Quantum Max Cut on a 3-regular graph with 12 vertices and 18 edges

On 12 qubits, hᵢⱼ = (1 − SWAPᵢⱼ)/2 projects on a singlet. Bound the top eigenvalue λ of Σ hᵢⱼ over the 18 edges 1–2, 1–3, 1–11, 2–3, 2–12, 3–4, 4–5, 4–9, 5–6, 5–8, 6–7, 6–10, 7–8, 7–12, 8–9, 9–10, 10–11, 11–12.

Bounds are rounded outwards (lower ones down, upper ones up). Percentages come from the printed bounds, and the share of λ that the matching achieves is rounded down.

Any state's score bounds λ from below. A maximum cut, {1,4,6,8,10,12} | {2,3,5,7,9,11}, misses 2–3, 6–10, and scores 16/2 as a product state. Singlets on the matching 1–11, 2–3, 4–9, 5–8, 6–10, 7–12 leave 1/4 on the other edges, and score 6 + 12/4 = 9.

From above, a star of d edges has Σh ≤ (d+1)/2, so the positive parts of 2⟨h⟩ − 1 form a fractional matching. Its dual, yᵢ + yⱼ ≥ 1 with y = 1/2 on every vertex, gives λ ≤ (18 + 6)/2 = 12.

Squares of Hermitian operators are nonnegative, and expand by h² = h and {hᵢⱼ, hᵢₖ} = (hᵢⱼ + hᵢₖ − hⱼₖ)/2.
  (5 − 3h₃,₄ − 2(h₄,₅ + h₄,₉))² = 25 − 15h₃,₄ − 11(h₄,₅ + h₄,₉) − 3(h₃,₅ + h₃,₉) − 2h₅,₉, weight 17
  (2 − (h₄,₅ + h₅,₆ + h₅,₈))² = 4 − 2(h₄,₅ + h₅,₆ + h₅,₈) − 0.5(h₄,₆ + h₄,₈ + h₆,₈), weight 39
  (7 − 4(h₅,₆ + h₆,₇) − 3h₆,₁₀)² = 49 − 26(h₅,₆ + h₆,₇) − 21h₆,₁₀ − 8h₅,₇ − 6(h₅,₁₀ + h₇,₁₀), weight 7
  (7 − 4(h₆,₇ + h₇,₈) − 3h₇,₁₂)² = 49 − 26(h₆,₇ + h₇,₈) − 21h₇,₁₂ − 8h₆,₈ − 6(h₆,₁₂ + h₈,₁₂), weight 3
  (2 − (h₅,₈ + h₇,₈ + h₈,₉))² = 4 − 2(h₅,₈ + h₇,₈ + h₈,₉) − 0.5(h₅,₇ + h₅,₉ + h₇,₉), weight 93
  (5 − 2(h₄,₉ + h₈,₉) − 3h₉,₁₀)² = 25 − 11(h₄,₉ + h₈,₉) − 15h₉,₁₀ − 2h₄,₈ − 3(h₄,₁₀ + h₈,₁₀), weight 7
  (5 − 2(h₆,₁₀ + h₁₀,₁₁) − 3h₉,₁₀)² = 25 − 11(h₆,₁₀ + h₁₀,₁₁) − 15h₉,₁₀ − 3(h₆,₉ + h₉,₁₁) − 2h₆,₁₁, weight 10
  (3 − 2h₁,₁₁ − (h₁₀,₁₁ + h₁₁,₁₂))² = 9 − 6h₁,₁₁ − 3.5(h₁₀,₁₁ + h₁₁,₁₂) − (h₁,₁₀ + h₁,₁₂) − 0.5h₁₀,₁₂, weight 44
  (4 − 3h₂,₁₂ − 2h₇,₁₂ − h₁₁,₁₂)² = 16 − 10.5h₂,₁₂ − 8h₇,₁₂ − 4.5h₁₁,₁₂ − 3h₂,₇ − 1.5h₂,₁₁ − h₇,₁₁, weight 25
  (3 − 2(h₁,₂ + h₁,₃ + h₂,₃))² = 9 − 6(h₁,₂ + h₁,₃ + h₂,₃), weight 44
The weighted sum is ≥ 0, with constant 17×25 + 39×4 + 7×49 + 3×49 + 93×4 + 7×25 + 10×25 + 44×9 + 25×16 + 44×9 = 3060. Dropping non-edges, each coefficient of −h should reach 264:
  1–2: 44×6 = 264
  1–3: 44×6 = 264
  1–11: 44×6 = 264
  2–3: 44×6 = 264
  2–12: 25×10.5 = 262.5, short by 1.5
  3–4: 17×15 = 255, short by 9
  4–5: 17×11 + 39×2 = 265
  4–9: 17×11 + 7×11 = 264
  5–6: 39×2 + 7×26 = 260, short by 4
  5–8: 39×2 + 93×2 = 264
  6–7: 7×26 + 3×26 = 260, short by 4
  6–10: 7×21 + 10×11 = 257, short by 7
  7–8: 3×26 + 93×2 = 264
  7–12: 3×21 + 25×8 = 263, short by 1
  8–9: 93×2 + 7×11 = 263, short by 1
  9–10: 7×15 + 10×15 = 255, short by 9
  10–11: 10×11 + 44×3.5 = 264
  11–12: 44×3.5 + 25×4.5 = 266.5
Since h ≤ 1, λ ≤ (3060 + 36.5)/264 < 11.7292.

Diagonalization certifies 10.6662 ≤ λ ≤ 10.6663. Measured from the lower end, the stars are 13% off and these squares 10%. At level k of a hierarchy, a semidefinite program finds the best sum of squares of degree-k polynomials in Paulis or swaps:
  Pauli level 1 (66 moments): λ ≤ 15.2737, 43% off
  swap level 1 (1551 moments, 1 s): λ ≤ 10.9888, 3.0% off
  Pauli level 2 (1551 moments, 2 s): λ ≤ 10.7593, 0.87% off

Uncertified ⟨h⟩ at swap level 1 (in brackets, the top eigenstate): 0.56 (0.61) on 1–2, 0.54 (0.59) on 1–3, 0.70 (0.66) on 1–11, 0.36 (0.18) on 2–3, 0.77 (0.82) on 2–12, 0.75 (0.76) on 3–4, 0.55 (0.49) on 4–5, 0.60 (0.60) on 4–9, 0.68 (0.70) on 5–6, 0.67 (0.69) on 5–8, 0.68 (0.75) on 6–7, 0.46 (0.25) on 6–10, 0.63 (0.65) on 7–8, 0.58 (0.46) on 7–12, 0.60 (0.52) on 8–9, 0.67 (0.72) on 9–10, 0.68 (0.66) on 10–11, 0.52 (0.56) on 11–12. The relaxation puts 7.519 on the 21 pairs within {4…10}, where a total spin ≥ 1/2 allows (7 − 1)(7 + 3)/8 = 7.5. That constraint alone gains almost nothing.

By the printed squares alone, the matching achieves 9/11.7292 ≥ 76.7% of λ.